Proving the ground-state spin of ions of spin 1/2 and 3/2 joined by a ligand at 95° as the hopping varies

The cluster has six orbitals and eight electrons, with model parameters in eV:
- ion A: orbital d₁ at ε = 0; U = 3
- ligand L: orbitals x and y at ε = −6; U = 3, J = 0.6
- ion B: orbitals d₁, d₂ and d₃ at ε = −4; U = 3, J = 0.5
Each atom has Σ εᵢnᵢ + U Σ nᵢ↑nᵢ↓, plus Kanamori's (U − 5J/2)nᵢnⱼ − 2J Sᵢ·Sⱼ + J(c†ᵢ↑c†ᵢ↓cⱼ↓cⱼ↑ + h.c.) for each pair of its orbitals. The hopping −t Σσ (c†ᵢσ cⱼσ + h.c.) has t = 1.11 for A(d₁)–L(x); t = −1.11 for B(d₁)–L(x); t = 1.01 for A(d₁)–L(y) and B(d₁)–L(y).

Let H(λ) be this Hamiltonian with every hopping multiplied by λ. E(S) is the finite model's lowest energy with eight electrons and total spin S. Which spin is lowest at each point of 1.6 ≤ λ ≤ 2.4?

Lower bounds are rounded down, intervals where the spin is proved are rounded inwards, and those that contain a crossing outwards. Percentages come from the printed intervals.

Values on a grid prove nothing in between, but each E is a minimum of functions linear in λ, and so is concave. It therefore lies above the chord through any two lower bounds, between their points, and below the straight line ⟨H(λ)⟩ of any one trial state, whose slope is that state's hopping energy per unit λ. The lower bounds below come from verified Cholesky factorizations (the numbers of multiplets are 105 for S = 0, 105 for S = 1 and 15 for S = 2; 0.3 s in all), and the lines from the lowest state at each point, rounded upwards.

λ | E(0) ≥ | line above E(0) | E(1) ≥ | line above E(1) | E(2) ≥ | line above E(2)
1.6 | −22.0040 | −16.0694 − 3.709λ | −22.0848 | −18.1349 − 2.4685λ | −22.1013 | −18.1327 − 2.4802λ
1.65 | −22.1901 | −16.0245 − 3.7366λ | −22.2088 | −18.0976 − 2.4915λ | −22.2259 | −18.097 − 2.5022λ
1.675 | −22.2837 | −16.0024 − 3.7499λ | −22.2875 | −15.9868 − 3.7615λ | −22.2886 | −18.0795 − 2.5128λ
1.68 | −22.3025 | −15.9981 − 3.7525λ | −22.3063 | −15.9823 − 3.7642λ | −22.3011 | −18.076 − 2.5148λ
1.8 | −22.7564 | −15.8958 − 3.8113λ | −22.7617 | −15.8779 − 3.8242λ | −22.6057 | −17.996 − 2.5609λ
2 | −23.5273 | −15.7368 − 3.8952λ | −23.5354 | −15.7154 − 3.9099λ | −23.1246 | −17.8747 − 2.6248λ
2.2 | −24.3135 | −15.5904 − 3.965λ | −24.3247 | −15.5658 − 3.9812λ | −23.6548 | −17.7671 − 2.6762λ
2.25 | −24.5122 | −15.5556 − 3.9806λ | −24.5242 | −15.5302 − 3.9972λ | −23.7889 | −17.742 − 2.6874λ
2.263 | −24.5773 | −12.9791 − 5.1251λ | −24.5761 | −15.521 − 4.0013λ | −23.8239 | −17.7356 − 2.6902λ
2.4 | −25.2835 | −12.8454 − 5.1824λ | −25.1271 | −15.4274 − 4.0414λ | −24.1944 | −17.6711 − 2.718λ

The lines above E(1) from λ = 2 and 2.2 meet at λ ≈ 2.09818, at a height of −23.9191. The nearest rival chord, under E(0), is at −23.9132 there and clears both ends too, so S = 1 on that whole interval. Between λ = 1.68 and 1.675, the chord under E(2) minus the line −15.9823 − 3.7642λ above E(1) goes from 0.005056 to −0.001265, which gives S = 1 from 1.68 down to 1.67601. Between λ = 2.4 and 2.263, the chord under E(1) minus the line −12.8454 − 5.1824λ above E(0) goes from 0.15606 to −0.0029288, which gives S = 0 from 2.4 down to 2.266. The points were chosen one at a time, each near the middle of a long stretch that was still open. Using every interval's chords and the lines from its two ends, they decide this much:

point added | proved | share of the range left open
1.6 and 2.4 | S = 2 on (1.6, 1.612); S = 0 on (2.287, 2.4) | 84%
2 | S = 2 on (1.6, 1.614); S = 1 on (1.923, 2.016); S = 0 on (2.271, 2.4) | 71%
1.8 | S = 2 on (1.6, 1.617); S = 1 on (1.719, 2.016); S = 0 on (2.271, 2.4) | 45%
2.2 | S = 2 on (1.6, 1.617); S = 1 on (1.719, 2.212); S = 0 on (2.267, 2.4) | 20%
1.65 | S = 2 on (1.6, 1.664); S = 1 on (1.697, 2.212); S = 0 on (2.267, 2.4) | 11%
2.25 | S = 2 on (1.6, 1.664); S = 1 on (1.697, 2.26); S = 0 on (2.266, 2.4) | 4.9%
1.68 | S = 2 on (1.6, 1.672); S = 1 on (1.676, 2.26); S = 0 on (2.266, 2.4) | 1.3%
2.263 | S = 2 on (1.6, 1.6726); S = 1 on (1.676, 2.2616); S = 0 on (2.2621, 2.4) | 0.49%
1.675 | S = 2 on (1.6, 1.67575); S = 1 on (1.67601, 2.26165); S = 0 on (2.26203, 2.4) | 0.080%

The quintet and the triplet cross somewhere in 1.67575 ≤ λ ≤ 1.67601. At λ = 1.675 their lines' slopes are −2.5128 and −3.7615, so raising λ favours the triplet. The triplet and the singlet cross somewhere in 2.26165 ≤ λ ≤ 2.26203. At λ = 2.263 their lines' slopes are −4.0013 and −5.1251, so raising λ favours the singlet.